Casimir bounds for Fe₄ as a sulfide-bridged cubane

Sites 1, 2, 3 are Fe³⁺ (s = 5/2); site 4 is Fe²⁺ (s = 2). H = Σ J Sᵢ·Sⱼ over 6 bonds (model values, cm⁻¹):
J = 400 on 1–2, 1–3
J = 250 on 3–4
J = 200 on 2–3
J = 150 on 1–4, 2–4
Bound E₀, the lowest of its 1080 energies, by splitting H into solvable pieces.

Bounds are rounded outwards (lower ones down, upper ones up). Gaps, the slack and its shares come from the printed numbers.

If H is a sum of pieces, E₀ is at least the sum of their lowest eigenvalues. S(A) sums the spins on the sites A, so S(A)² = Σ s(s+1) + 2Σ Sᵢ·Sⱼ. Two such spins of sizes a and b, coupled to c (written a ⊗ b → c), have S(A)·S(B) = [c(c+1) − a(a+1) − b(b+1)]/2.

Minimizing each bond, E₀ ≥ −2×400×(5/2)×(5/2 + 1) − 2×150×2×(5/2 + 1) − 200×(5/2)×(5/2 + 1) − 250×2×(5/2 + 1) = −12600. That would need S₁·S(2,3,4) = −2×8.75 − 7 = −24.5, below its minimum −20.

A star is a site with some of its neighbours. A linear program shares the couplings among stars:
  100 S₃·S(1,2,4) ≥ −100×(5/2)×(7 + 1) = −2000
  150 S₄·S(1,2,3) ≥ −150×2×(15/2 + 1) = −2550
  300 S₁·S(2,3) ≥ −300×(5/2)×(5 + 1) = −4500
  100 S₂·S(1,3) ≥ −100×(5/2)×(5 + 1) = −1500
Pairs in several pieces get their full J: 300 + 100 = 400 on 1–2, 1–3; 2×100 = 200 on 2–3; 150 + 100 = 250 on 3–4. So E₀ ≥ −2000 − 2550 − 4500 − 1500 = −10550. No weights do better: ⟨Sᵢ·Sⱼ⟩ = −8.5 on 1–2; −6.5 on 1–3, 2–3; −5 on 1–4, 2–4; −7 on 3–4 obeys all such inequalities at this energy. But it makes S(1,2,3,4)² = 32.25 + 2×(−8.5 − 2×6.5 − 2×5 − 7) = −44.75, below its minimum 0.75.

Adding triangles and tetrahedra:
  75 S(1,2,3,4)² ≥ 75×(1/2)×(3/2) = 56.25
  200 S₁·S(2,3) ≥ −200×(5/2)×(5 + 1) = −3000
  25 S(1,2,3)² ≥ 25×(1/2)×(3/2) = 18.75
  100 S₃·S₄ ≥ −100×2×(5/2 + 1) = −700
Pairs in several pieces get their full J: 200 + 150 + 50 = 400 on 1–2, 1–3; 150 + 50 = 200 on 2–3; 150 + 100 = 250 on 3–4. Subtract the squares' s(s+1) terms, 300×8.75 + 75×6 = 3075. So E₀ ≥ 56.25 − 3000 + 18.75 − 700 − 3075 = −6700. Bicliques such as S(1,2)·S(3,4) gain nothing.

S(A)², S(B)² and S(A)·S(B) commute, so mixed pieces are solvable too, bonded or not:
  75 S(1,2,3,4)² ≥ 75×(1/2)×(3/2) = 56.25
  250 S₁·S(2,3) + 25 S(2,3)² is least at 5/2 ⊗ 5 → 5/2: 250×(−15) + 25×30 = −3000
  100 S₃·S₄ ≥ −100×2×(5/2 + 1) = −700
Pairs in several pieces get their full J: 250 + 150 = 400 on 1–2, 1–3; 150 + 50 = 200 on 2–3; 150 + 100 = 250 on 3–4. Subtract the squares' s(s+1) terms, 275×8.75 + 75×6 = 2856.25. So E₀ ≥ 56.25 − 3000 − 700 − 2856.25 = −6500.

Any state's mean energy bounds E₀ from above. A collinear state with 2, 3 down frustrates 1–4, 2–3 and gives −2×2500 − 1250 − 750 + 750 + 1250 = −5000. In a coupled state Sᵢ acts as gᵢS(A) (projection theorem), with g = 1 at first. Joining A to B adds the energy K times the product S(A)·S(B), where K = Σ J gᵢgⱼ over the bonds between them:
  Align S(1,4) to 9/2: g = 4/9 for s = 2 and 5/9 for s = 5/2, inner bonds 150×5 = 750.
  Align S(2,3) to 5: g = 1/2, inner bonds 200×6.25 = 1250.
  S(1,4) with S(2,3), 9/2 ⊗ 5 → 1/2: product (0.75 − 24.75 − 30)/2 = −27, K = 2×400×(1/2)×(5/9) + 150×(4/9)×(1/2) + 250×(4/9)×(1/2) = 2800/9, energy −8400.
So E₀ ≤ 750 + 1250 − 8400 = −6400, with S = 1/2.

method | certified E₀ | relative gap to −6420.3
6 bonds | ≥ −12600.0 | 96.3%
+ 16 stars | ≥ −10550.0 | 64%
+ 5 triangles and tetrahedra | ≥ −6700.0 | 4.4%
+ 3 bicliques | ≥ −6700.0 | 4.4%
3 pieces as above | ≥ −6500.0 | 1.2%
SDP, ⟨O†O⟩ ≥ 0 for O linear in the spins (6 moments, <0.1 s) | ≥ −7061.5 | 10%
SDP, O quadratic (27 moments, <0.1 s) | ≥ −6422.2 | 0.030%
collinear | ≤ −5000.0 | 22%
coupled | ≤ −6400.0 | 0.32%
diagonalization (blocks ≤ 22, <0.1 s) | −6420.4 to −6420.3 | 0

Uncertified ⟨Sᵢ·Sⱼ⟩ in the ground state (coupled state in brackets): −7.70 (−7.50) on 1–2, −7.21 (−7.50) on 1–3, 4.93 (5.00) on 1–4, 6.11 (6.25) on 2–3, −5.52 (−6.00) on 2–4, −6.35 (−6.00) on 3–4. The last split's slack, −6420.3 + 6500 = 79.7, divides among its pieces by how far their means in that state (from unrounded correlations) exceed their minima:
piece | mean | minimum | share
100 S₃·S₄ | −635.3 | −700 | 81%
250 S₁·S(2,3) + 25 S(2,3)² | −2985 | −3000 | 19%
75 S(1,2,3,4)² | 56.25 | 56.25 | 0%

Diagonalization finds S = 1/2 for the ground state. It puts other total spins, led by 3/2, above −6097.9, so at least 322.4 cm⁻¹ higher.